Certifying the spin gap of a C₁₂H₁₂ non-Kekulé diradical with one square in the Hubbard model

The molecule is C₁₂H₁₂, with the SMILES [CH2]C(=C)C1=CC(C=C([CH2])C=C)=C1. Its 12 carbons, numbered in that order, have one π orbital each, and the 12 bonds are 1–2–3, 4–5–6–7–8–9, 10–11, 2–4, 4–12, 6–12 and 8–10. The Hamiltonian is H = −t Σ hᵢⱼ + U Σ nᵢ↑nᵢ↓, where hᵢⱼ = Σσ (c†ᵢσ cⱼσ + h.c.) hops along a bond. Here t = 1 and U = 4, so energies are in units of t.

For 12 π electrons in this finite lattice model, E(S) is the lowest energy with total spin S. Which spin lies lowest, and by how much?

Bounds are rounded outwards (lower ones down, upper ones up). Gaps and ratios come from the rounded numbers.

The Hückel levels are ±2.346, ±1.886, ±1.465, ±0.803, ±0.384 and 0 (twice), so 12 free electrons leave an open shell, with two in the two orbitals at 0. That level is spanned by |1⟩ − |3⟩ and |5⟩ − |12⟩, which share no atom. Atoms 1, 3, 4, 6, 8 and 11 form one sublattice, against six in the other, so Lieb's theorem gives S = 0, but not the size of the gap. The table has the first four of the seven possible spins.

S | multiplets | free electrons | E(S) ≤ (Lanczos vector)
0 | 226,512 | −13.77 | −6.455
1 | 382,239 | −13.77 | −6.402
2 | 196,625 | −13.00 | −6.011
3 | 44,044 | −11.39 | −5.350

The trial states suggest Δ = E(1) − E(0) ≈ 0.053, but a positive lower bound on Δ needs a lower bound on E(1) above −6.455. We minimize ⟨H⟩ over moments for which ⟨A†B⟩ is a positive semidefinite matrix, and verify the dual solution in interval arithmetic. The sector enters as ⟨A†Z⟩ = 0 for Z = Σnᵢ − 12 and the total Sᶻ − S and S⁺, which annihilate a multiplet's top state. Moments are averaged over particle–hole conjugation and the four permutations of the atoms that preserve H. Rung 0 draws A and B from 1, cᵢσ, nᵢ, nᵢ↑nᵢ↓, cᵢ↑cᵢ↓ and the spins Sᵢ, and each later rung adds a family, all together with adjoints, spin-rotated images and i ↔ j.

rung | added | moments | seconds | E(0) ≥ | E(1) ≥ | Δ ≥ | Δ ≤
0 | – | 223 and 394 | 0.3 | −13.769 | −13.769 | −7.314 | 7.367
1 | nᵢ↓cᵢ↑ on the 12 atoms | 290 and 533 | 0.3 | −7.626 | −7.406 | −0.951 | 1.224
2 | Sᶻᵢcⱼ↑ + S⁻ᵢcⱼ↓ on the 12 bonds | 508 and 1002 | 1.4 | −6.912 | −6.810 | −0.355 | 0.510
3 | Sᶻᵢcₖ↑ + S⁻ᵢcₖ↓ on the 14 pairs i, k two bonds apart | 914 and 1865 | 5.8 | −6.635 | −6.596 | −0.141 | 0.233
4 | nᵢcⱼ↑ on the 12 bonds | 1363 and 2816 | 21 | −6.623 | −6.584 | −0.129 | 0.221
5 | c†ⱼ↓cᵢ↑cᵢ↓ on the 12 bonds | 1924 and 3988 | 39 | −6.593 | −6.555 | −0.100 | 0.191

No rung proves Δ > 0: the last leaves 0.153 between the bounds on E(1), which is 2.9 times the expected gap. The differences of each rung's two lower bounds, 0.220, 0.102, 0.039, 0.039 and 0.038 from rung 1 on, are only estimates. At rung 3, a rotation-invariant mixture with only ⟨S²⟩ ≥ 2 has 914 moments and gives E(1) ≥ −6.630, a loss of 0.034. Keeping Sᶻ = 1 but dropping the condition on S⁺ gives −6.598, a loss of 0.002.

Some uncertified moments at rung 5, beside the symmetry-averaged trial states', are:

moment | S = 0, optimum | S = 0, trial | S = 1, optimum | S = 1, trial
⟨Sᶻ₁⟩ | 0.000 | 0.000 | 0.268 | 0.284
⟨Sᶻ₂⟩ | 0.000 | 0.000 | −0.073 | −0.079
⟨Sᶻ₄⟩ | 0.000 | 0.000 | −0.024 | −0.055
⟨Sᶻ₅⟩ | 0.000 | 0.000 | 0.218 | 0.229
⟨Sᶻ₆⟩ | 0.000 | 0.000 | −0.044 | −0.075
⟨Sᶻ₇⟩ | 0.000 | 0.000 | 0.078 | 0.124
⟨Sᶻ₈⟩ | 0.000 | 0.000 | −0.029 | −0.050
⟨Sᶻ₉⟩ | 0.000 | 0.000 | 0.115 | 0.114
⟨h₁₂⟩ | 0.966 | 0.981 | 0.966 | 0.987
⟨h₂₄⟩ | 0.736 | 0.697 | 0.707 | 0.630
⟨h₄₅⟩ | 0.844 | 0.852 | 0.840 | 0.851
⟨h₅₆⟩ | 0.713 | 0.684 | 0.720 | 0.688
⟨h₆₇⟩ | 1.065 | 1.074 | 1.050 | 1.064
⟨h₇₈⟩ | 0.841 | 0.752 | 0.851 | 0.758
⟨h₈₉⟩ | 1.101 | 1.171 | 1.087 | 1.165
⟨h₈,₁₀⟩ | 0.678 | 0.647 | 0.680 | 0.647
electrons per orbital at −0.803 | 1.666 | 1.653 | 1.663 | 1.654
electrons per orbital at −0.384 | 1.449 | 1.464 | 1.431 | 1.458
electrons per orbital at 0.000 | 1.000 | 1.000 | 1.000 | 1.000
electrons per orbital at 0.384 | 0.551 | 0.536 | 0.569 | 0.542

For other values of U the first rungs give these lower bounds on Δ.

U | E(0) ≤ | E(1) ≤ | difference | rung 1 | rung 2 | rung 3
1 | −11.271 | −11.259 | 0.012 | −0.196 | −0.072 | −0.024
2 | −9.255 | −9.221 | 0.034 | −0.526 | −0.188 | −0.073
8 | −3.776 | −3.743 | 0.033 | −0.990 | −0.367 | −0.114
16 | −1.993 | −1.977 | 0.016 | −0.666 | −0.234 | −0.046